First hole band in a continuum model of alternately twisted trilayer MoTe₂ at 4.5°

Take a moiré period of 4.5 nm and a mass of 0.6 mₑ, rounded so that a wave p = (h, j), in reciprocal vectors 60° apart, costs 165|p|² = 165(h² + hj + j²) meV. Summing over g = (1, 0), (−1, 1), (0, −1), and with illustrative couplings, one valley's holes see −16 Σ cos(g·r + 145°) in layer 1, −32 Σ cos(g·r − 145°) in layer 2 and −16 Σ cos(g·r + 145°) in layer 3. Tunnelling out of layer 2 multiplies by −9 Σ exp(iq·r), over q = (−1/3, −1/3), (2/3, −1/3), (−1/3, 2/3). Bloch vector k has p = k + G + K in layers 1 and 3 and k + G − K in layer 2, with K = (1/3, 1/3). G is any reciprocal vector. With bands E₁(k) ≤ E₂(k) ≤ …, bound the first one's width W and the gap Δ = min E₂ − max E₁, and test whether the band is topological.

Bounds not marked as approximate are rounded outwards (lower ones down, upper ones up), scaled squared distances up and margins down. Percentages and bounds on W and Δ come from the printed numbers.

The potential is at least −87.1 and the tunnelling at most 38.2 in norm, so H ≥ 165|p|² − 125.3. Using that on the waves beyond a cutoff, in the Schur complement, gives a lower matrix to set against Ritz's. At Γ and ±K, combine each wave with its turns by 120°, which takes (1, 0) to (−1, 1), and by 240°, weighted by 1, ωᵐ and ω²ᵐ, with ω = exp(2πi/3). H conserves this rotation index m, and the waves with |p|² ≤ 1/3 give these small matrices:

k | m | layer: diagonal entry | size of coupling | lowest level ≤ | with more waves
Γ | 0 | 1: 55 − 16 cos 145° ≈ 68.11; 2: 55 − 32 cos 145° ≈ 81.21; 3: 55 − 16 cos 145° ≈ 68.11 | 18, 18 | 48.4 | [47.2, 47.3]
Γ | 1 | 1: 55 − 16 cos 265° ≈ 56.39; 2: 55 − 32 cos 265° ≈ 57.79; 3: 55 − 16 cos 265° ≈ 56.39 | 9, 9 | 44.4 | [42.0, 42.1]
Γ | 2 | 1: 55 − 16 cos 25° ≈ 40.50; 2: 55 − 32 cos 25° ≈ 26.00; 3: 55 − 16 cos 25° ≈ 40.50 | 9, 9 | 18.7 | [15.1, 15.2]
K | 0 | 1: 55 − 16 cos 145° ≈ 68.11; 2: 0; 3: 55 − 16 cos 145° ≈ 68.11 | 9√3, 9√3 | −6.5 | [−14.1, −14.0]
K | 1 | 1: 55 − 16 cos 25° ≈ 40.50; 3: 55 − 16 cos 25° ≈ 40.50 | 0 | 40.5 | [36.8, 36.9]
K | 2 | 1: 55 − 16 cos 265° ≈ 56.39; 3: 55 − 16 cos 265° ≈ 56.39 | 0 | 56.4 | [52.9, 53.0]
−K | 0 | 1: 0; 2: 55 − 32 cos 145° ≈ 81.21; 3: 0 | 9√3, 9√3 | −5.5 | [−7.5, −7.4]
−K | 1 | 2: 55 − 32 cos 25° ≈ 26.00 | – | 26.0 | [18.3, 18.4]
−K | 2 | 2: 55 − 32 cos 265° ≈ 57.79 | – | 57.8 | [53.2, 53.3]

In the whole zone |k| ≤ 1/√3, and one lower matrix serves for all levels below 40 if the omitted waves lie higher:

waves | omitted waves at least | upper − lower for E₁ and E₂ at the corners
36 | 165(√(13/3) − 1/√3)² − 125.3 ≈ 248 | up to about 0.19
63 | 165(√(19/3) − 1/√3)² − 125.3 ≈ 495 | up to about 0.010

The rotations and a mirror with complex conjugation leave 1/6 of the zone, a triangle with corners Γ = (0, 0), K′ = (2/3, −1/3) and K = (1/3, 1/3) (K′ is equivalent to −K). Cut it into cells, and let μ ≤ E₁ be the lower matrix's least eigenvalue. For any point c, μ − 165|k − c|² is concave in k, so its least value at the corners bounds the whole cell. With rounded entries, four triangles give E₁ ≥ −17.6:

corners | μ there | c | 165 × squared distance to c | least difference
Γ, (1/3, −1/6), (1/6, 1/6) | 15.1, 3.3, −3.0 | (0.21, 0.08) | 11.2, 7.6, 1.0 | −4.3
(1/6, 1/6), (1/3, −1/6), K | −3.0, 3.3, −14.1 | (0.33, 0.19) | 5.2, 20.8, 3.5 | −17.6
(1/3, −1/6), (1/2, 0), K | 3.3, −5.0, −14.1 | (0.33, 0.19) | 20.8, 5.4, 3.5 | −17.6
(1/3, −1/6), K′, (1/2, 0) | 3.3, −7.5, −5.0 | (0.6, −0.2) | 10.5, 2.2, 5.0 | −10.0

From above, freeze each cell's lowest state at its centre. Its energy is convex in k, so the corners prove E₁ ≤ 21.7:

corners | frozen state's energy there
Γ, (1/6, −1/12), (1/6, 1/6) | 21.7, 15.1, 3.9
(1/6, −1/12), (1/3, −1/6), (1/6, 1/6) | 14.8, 10.1, 4.5
(1/6, 1/6), (1/3, −1/6), K | −2.4, 19.6, −10.8
(1/3, −1/6), K′, K | 8.6, 9.0, 11.2

E₂ is bounded from below like E₁, after adding to the lower matrix a large multiple of the projector on the centre's lowest state, which has rank one. Conversely, E₁ ≤ −14.031 at K, E₁ ≥ 15.118 at Γ and E₂ ≤ −2.381 at K′, so Δ ≤ −17.499 and W ≥ 29.149. The slack is the distance to that, as a share of it. Now bisect the worst cell repeatedly, each half keeping its parent's bound if that is better. Here the corner values and distances aren't rounded.

triangles, at most | min E₁ ≥ | max E₁ ≤ | min E₂ ≥ | W ≤ | slack | time
4 | −17.5 | 21.7 | −3.3 | 39.2 | 34% | 0.1 s
16 | −14.041 | 15.152 | −2.382 | 29.193 | 0.15% | 0.6 s

So 29.149 ≤ W ≤ 29.193 and −17.534 ≤ Δ ≤ −17.499 meV. The bands overlap in energy, so these bounds don't show that band 1 is separate, or decide its Chern number.

As the bias (half of which is added to layer 1, and half taken from the last layer) varies from its 0 meV, these are the lowest state's m and the least margin by which it lies below the next:

bias | Γ | K | −K
0 | 2, by 23 | 0, by 50 | 0, by 5.0
5 | 2, by 22 | 0, by 49 | 0, by 6.9
15 | 2, by 18 | 0, by 44 | 0, by 15
40 | 2, by 13 | 0, by 32 | 0, by 39
80 | 2, by 17 | 0, by 13 | 0, by 62